A two-dimensional donor at the focus of a hard ellipse

Let r₁ and r₂ be the distances from z = −2 and z = 2 on the axis. An electron is kept to r₁ + r₂ < 6, with ψ = 0 on the boundary and H = −½∇² − 1/r₂, in effective atomic units. Enclose E, the lowest level that is odd in y, in the continuum (y, z) plane.

Bounds are rounded outwards (lower ones down, upper ones up), as are the least and greatest ratios before they are added. Gaps come from the printed numbers.

Removing the wall gives E ≥ −2/9. The disc of radius 1 about the nucleus fits inside, so a local-energy bound in it gives E ≤ 5.243. The disc of radius 5 contains the cavity, so a local-energy bound in it gives E ≥ −0.1773.

With ξ, η = (r₁ ± r₂)/4 and ψ = y f(ξ)g(η), 2r₁r₂(H − ε)ψ/ψ = α(ξ) + β(η), where
  αf = (1 − ξ²)f″ − 3ξf′ − (8εξ² + 4ξ)f,
  βg = (η² − 1)g″ + 3ηg′ + (8εη² − 4η)g.
For positive f and g that vanish at the wall, min α + min β ≥ 0 proves E ≥ ε, and max α + max β ≤ 0 proves E ≤ ε, since (H − ε)ψ/ψ then has one sign (Barta). Put ξ = 1 + ½t in f and η = 1 − 2t in g, with derivatives in t from now on. When a quotient's numerator and denominator are expanded in t^j(1 − t)^(n − j), it is a weighted mean of the ratios of their coefficients.

At ε = 0.6:
  αf = −(4t + t²)f″ − (6 + 3t)f′ − (8.8 + 6.8t + 1.2t²)f, and a finite α needs f″(1) = −(9/5)f′(1),
  f = (1 − t)(19 − 9t) = 19 − 28t + 9t²,
  α = (0.8 + 22t + 38.4t² + 10.8t³)/(19 − 9t),
  with ratios 0.8/19 ≈ 0.042, 24.4/48 ≈ 0.508, 84.8/39 ≈ 2.174, 72/10 ≈ 7.200.
  βg = −(t − t²)g″ − (1.5 − 3t)g′ + (0.8 − 11.2t + 19.2t²)g,
  g = 7 − 11t² + 8t⁴ − 3t⁵,
  β = (5.6 − 23.4t + 37.6t² − 20.8t³ + 69.7t⁴ − 197t⁵ + 187.2t⁶ − 57.6t⁷)/(7 − 11t² + 8t⁴ − 3t⁵),
  with ratios 5.6/7 ≈ 0.800, 15.8/49 ≈ 0.322, 14.8/136 ≈ 0.109, 12.2/190 ≈ 0.064, 90.5/143 ≈ 0.633, 29.9/58 ≈ 0.516, 5.9/12 ≈ 0.492, 1.3/1 ≈ 1.300.
Since 0.04 + 0.06 > 0, E ≥ 0.6.

At ε = 0.9:
  αf = −(4t + t²)f″ − (6 + 3t)f′ − (11.2 + 9.2t + 1.8t²)f,
  f = (1 − t)(41 − 24t + 3t²) = 41 − 65t + 27t² − 3t³,
  α = (−69.2 − 63.4t + 68.4t² + 15.6t³ − 5.4t⁴)/(41 − 24t + 3t²),
  with ratios −69.2/41 ≈ −1.688, −340.2/140 ≈ −2.430, −537/177 ≈ −3.034, −314.6/98 ≈ −3.210, −54/20 ≈ −2.700.
  βg = −(t − t²)g″ − (1.5 − 3t)g′ + (3.2 − 20.8t + 28.8t²)g,
  g = 6 + 9t − 20t² − 6t³ + 18t⁴ − 6t⁵,
  β = (5.7 + 31t − 175.4t² + 242t³ + 203.4t⁴ − 776.4t⁵ + 643.2t⁶ − 172.8t⁷)/(6 + 9t − 20t² − 6t³ + 18t⁴ − 6t⁵),
  with ratios 5.7/6 ≈ 0.950, 70.9/51 ≈ 1.390, 130.3/160 ≈ 0.814, 29.5/239 ≈ 0.123, 236.9/184 ≈ 1.288, 116.5/73 ≈ 1.596, 17.5/14 ≈ 1.250, 0.7/1 ≈ 0.700.
Since −1.68 + 1.60 < 0, E ≤ 0.9.

Polynomials fitted to flatten α and β do better, and are checked exactly. Numerical solutions guide the fits and each ε. The ranges are taken at ε ≈ E, and gaps are relative to the rise 0.963 above the free level.
degree | range of α | range of β | lower | upper | relative gap | seconds
2 | 5.8 | 3.3 | 0.4 | 1.7 | 1.3 | 0.1
3 | 0.54 | 0.32 | 0.69 | 0.84 | 0.16 | 0.2
4 | 0.068 | 0.30 | 0.721 | 0.769 | 0.050 | 0.2
6 | 1.9e-4 | 0.012 | 0.7399 | 0.7415 | 0.0017 | 0.2
8 | 3.1e-7 | 2.7e-4 | 0.740653 | 0.740686 | 3.4e-5 | 0.2
11 | 1.9e-12 | 2.9e-7 | 0.740669685 | 0.740669720 | 3.6e-8 | 0.2
α and β approach the separation constants −0.6465 and 0.6465 (uncertified).

Varying the wall's ξ:
wall's ξ | lower | upper
1.35 | 1.35890 | 1.35891
1.5 | 0.74066 | 0.74067
1.7 | 0.33240 | 0.33241
1.9 | 0.11932 | 0.11933